A strict-correlation bound on the ground state of two electrons hopping on 10 sites of a square lattice

A finite lattice model has two spin-polarized electrons, at most one per site. The sites are A (3,0), B (3,1), C (1,2), D (2,2), E (3,2), F (0,3), G (1,3), H (2,3), J (3,3), K (1,4):

        A
        B
    C D E
  F G H J
    K

The Coulomb pair energy 100/r is rounded to w = 100, 71, 50, 45, 35, 33, 32, 28, 24, 22 at squared distances r² = 1, 2, 4, 5, 8, 9, 10, 13, 18, 20. A uniform field, adding 5 per unit of the first coordinate, gives the rounded site energies v = A 15, B 15, C 5, D 10, E 15, F 0, G 5, H 10, J 15, K 5. With n_i counting the particles on site i, the Hamiltonian is Ĥ = T + Σ v_i n_i + W, where W is the total repulsion and T hops with amplitude −t = −15 along the bonds AB, BE, CD, CG, DE, DH, EJ, FG, GH, GK, HJ. E₀ is its lowest eigenvalue.

Bounds are rounded outwards (lower ones down, upper ones up). Gaps come from the printed numbers.

The pair energies are
    B  C   D   E  F   G   H   J   K
A 100 35  45  50 24  28  32  33  22
B     45  71 100 28  35  45  50  28
C        100  50 71 100  71  45  50
D            100 45  71 100  71  45
E                32  45  71 100  35
F                   100  50  33  71
G                       100  50 100
H                           100  71
J                                45

Upper bounds. Without hopping, the best configuration (list of occupied sites) is AF, with repulsion 24 and site energy 15, so E₀ ≤ 39. A trial vector from diagonalizing 45 states gives E₀ ≤ −1.87, with ⟨n⟩ = A 0.30, B 0.38, C 0.08, D 0.05, E 0.22, F 0.27, G 0.41, H 0.08, J 0.06, K 0.15. Gaps are relative to the 40.87 that hopping gains.

Lower bounds. For any potential u, Ĥ = (T + Σ (v_i + u_i) n_i) + (W − Σ u_i n_i). The first part describes free fermions, and is at least the sum of its lowest filled levels, which are rounded down here. The second is classical, and is at least its minimum over the 45 configurations.
1. Take u = 0. The filled levels sum to −30.72 − 15.59 = −46.31. The classical minimum is 22, at AK. So E₀ ≥ −24.31 (gap 55%).
2. Take u = −v, which leaves bare hopping. The filled levels sum to −38.96 − 25.54 = −64.50. The classical minimum is 24 + 15 = 39, at AF. So E₀ ≥ −25.50 (gap 58%).
3. Take the mean field of the trial occupations, Σ_{j≠i} w_ij ⟨n_j⟩, rounded and shifted: u = (0, 12, 40, 51, 26, 10, 16, 44, 22, 20). The filled levels sum to −8.02 + 1.73 = −6.29. The classical minimum is 45 − 71 = −26, at DK. So E₀ ≥ −32.29 (gap 74%).
4. Maximize over u, which is Kohn–Sham theory with the strictly correlated functional, and round: u = (0, 7, 23, 25, 14, 10, 20, 24, 14, 12). The filled levels sum to −11.58 − 3.00 = −14.58. The classical minimum is 28 − 20 = 8, at AG (tied with AH, BG, CJ, DK and EF). So E₀ ≥ −6.58 (gap 12%).

Before u is rounded, mixtures of the free ground states and of the classical minima share one density, A 0.21, B 0.31, C 0.11, D 0.12, E 0.26, F 0.26, G 0.38, H 0.13, J 0.11, K 0.12 (uncertified; rounding makes them total 2.01). The determinant of the filled levels is itself a trial state, with energy at most 1.2. The gap of 4.71 has two sources: the trial vector lies 1.51 above step 4's sum of levels and 3.20 above its classical minimum. Eight of the vector's likeliest configurations are
configuration | repulsion W | Σu | W − Σu above its minimum | probability
BG | 35 | 27 | 0 | 0.163
AG | 28 | 20 | 0 | 0.127
BF | 28 | 17 | 3 | 0.094
EG | 45 | 34 | 3 | 0.088
EF | 32 | 24 | 0 | 0.074
AF | 24 | 10 | 6 | 0.059
BK | 28 | 19 | 1 | 0.057
AK | 22 | 12 | 2 | 0.041

Changing the hopping, with u optimized anew and each gap relative to that hopping's gain:
t | E₀ ≥, with u = 0 | E₀ ≥, best u | E₀ ≤ | gap
2 | 23.3 | 37.5880 | 37.6209 | 2.4%
5 | 15.3 | 30.63 | 31.49 | 11%
15 | −24.4 | −6.58 | −1.87 | 12%
20 | −45.5 | −27.00 | −21.12 | 9.8%
50 | −173.9 | −153.62 | −145.01 | 4.7%
200 | −818.5 | −797.33 | −786.82 | 1.3%